Four strictly correlated electrons in a row of two model atoms

On a continuous line, the density ρ is a sum of normalized peaks, with weights 3.5 for exp(−3|x|) and 0.5 for exp(−2|x − 5|). Pairs at distance d repel with w = exp(−d/2). V is the least mean repulsion of any plan, a joint distribution of the four positions with density ρ.

Bounds on the repulsion are rounded outwards (lower ones down, upper ones up), but the terms of a sum to the nearest. Gaps come from the printed numbers.

Let N(x) be the mean number to the left of x. For falling, convex w, Seidl's plan is optimal (Colombo, De Pascale and Di Marino): draw t uniformly from (0, 1), and put the electrons where N(x) = t, t + 1, t + 2 and t + 3. It keeps the count in every interval as steady as whole numbers allow. Here the electrons' territories meet at x = −0.19, 0.05 and 0.42.

To bound its energy, cut t into K equal slices. Since w is convex, a pair's mean repulsion in a slice is at least w at its mean distance (Jensen), and at most the chord of w there, drawn across all distances that the positions' ranges allow (w at the least, if they are unbounded). For K = 5, with the chords from unrounded positions:
t | ranges of the positions | mean positions | repulsion ≥ | ≤
0 to 0.2 | −∞ to −0.72, −0.19 to −0.13, 0.05 to 0.10, 0.42 to 0.59 | −1.0564, −0.1552, 0.0747, 0.4955 | 0.6372 + 0.5680 + 0.4603 + 0.8914 + 0.7223 + 0.8103 ≥ 4.089 | 4.436
0.2 to 0.4 | −0.72 to −0.49, −0.13 to −0.07, 0.10 to 0.15, 0.59 to 0.95 | −0.5943, −0.0994, 0.1261, 0.7380 | 0.7808 + 0.6975 + 0.5137 + 0.8934 + 0.6579 + 0.7364 ≥ 4.279 | 4.297
0.4 to 0.6 | −0.49 to −0.36, −0.07 to −0.03, 0.15 to 0.22, 0.95 to 4.54 | −0.42, −0.05, 0.19, 2.66 | 0.8311 + 0.7371 + 0.2144 + 0.8869 + 0.2579 + 0.2908 ≥ 3.218 | 3.553
0.6 to 0.8 | −0.36 to −0.26, −0.03 to 0.01, 0.22 to 0.31, 4.54 to 5.11 | −0.3066, −0.0098, 0.2618, 4.8675 | 0.8621 + 0.7526 + 0.0752 + 0.8730 + 0.0873 + 0.1000 ≥ 2.750 | 2.756
0.8 to 1 | −0.26 to −0.19, 0.01 to 0.05, 0.31 to 0.42, 5.11 to ∞ | −0.2223, 0.0301, 0.3584, 5.6116 | 0.8814 + 0.7480 + 0.0541 + 0.8486 + 0.0614 + 0.0723 ≥ 2.665 | 2.726

Averaging over the slices, with the last upper bound standing for V in gap/V:
K | V ≥ | V ≤ | gap/V | time
1 | 3.04 | 5.35 | 67% | 0.01 s
2 | 3.42 | 4.08 | 19% | 0.01 s
5 | 3.4002 | 3.5536 | 4.5% | 0.03 s
20 | 3.4432 | 3.4632 | 0.58% | 0.2 s
100 | 3.44523 | 3.44787 | 0.077% | 0.4 s
500 | 3.44550 | 3.44587 | 0.011% | 2 s

The dual certificate is the Kantorovich potential u, whose slope at x is the leftward force from the other electrons when one is at x. With u(−∞) = 0, uncertified and from unrounded positions:
x | ρ | N(x) | the others | u′ | u
−1.5 | 0.058 | 0.019 | −0.2, 0.1, 0.4 | 0.68 | 1.36
−1 | 0.26 | 0.087 | −0.2, 0.1, 0.5 | 0.86 | 1.74
−0.5 | 1.2 | 0.390 | −0.1, 0.2, 0.9 | 1.01 | 2.22
0 | 5.2 | 1.750 | −0.3, 0.3, 5.0 | 0.04 | 2.56
0.5 | 1.2 | 3.110 | −0.9, −0.2, 0.1 | −1.01 | 2.24
1 | 0.26 | 3.413 | −0.5, −0.1, 0.2 | −0.86 | 1.77
1.5 | 0.059 | 3.481 | −0.4, −0.1, 0.2 | −0.68 | 1.39
2 | 0.014 | 3.496 | −0.4, −0.1, 0.2 | −0.53 | 1.09
2.5 | 0.0063 | 3.501 | −0.4, −0.1, 0.2 | −0.41 | 0.85
3 | 0.0098 | 3.504 | −0.4, −0.1, 0.2 | −0.32 | 0.67
3.5 | 0.025 | 3.512 | −0.4, 0.0, 0.2 | −0.25 | 0.53
4 | 0.068 | 3.534 | −0.4, 0.0, 0.2 | −0.20 | 0.41
4.5 | 0.18 | 3.592 | −0.4, 0.0, 0.2 | −0.15 | 0.33
5 | 0.50 | 3.750 | −0.3, 0.0, 0.3 | −0.12 | 0.26
5.5 | 0.18 | 3.908 | −0.2, 0.0, 0.4 | −0.10 | 0.20
6 | 0.068 | 3.966 | −0.2, 0.0, 0.4 | −0.08 | 0.16
6.5 | 0.025 | 3.988 | −0.2, 0.0, 0.4 | −0.06 | 0.12

Moving the peaks, with their shapes fixed (K = 200):
centres | V ≥ | V ≤
0, 2.5 | 3.7686 | 3.7700
0, 3.75 | 3.5590 | 3.5602
0, 7.5 | 3.3518 | 3.3531
0, 10 | 3.3250 | 3.3264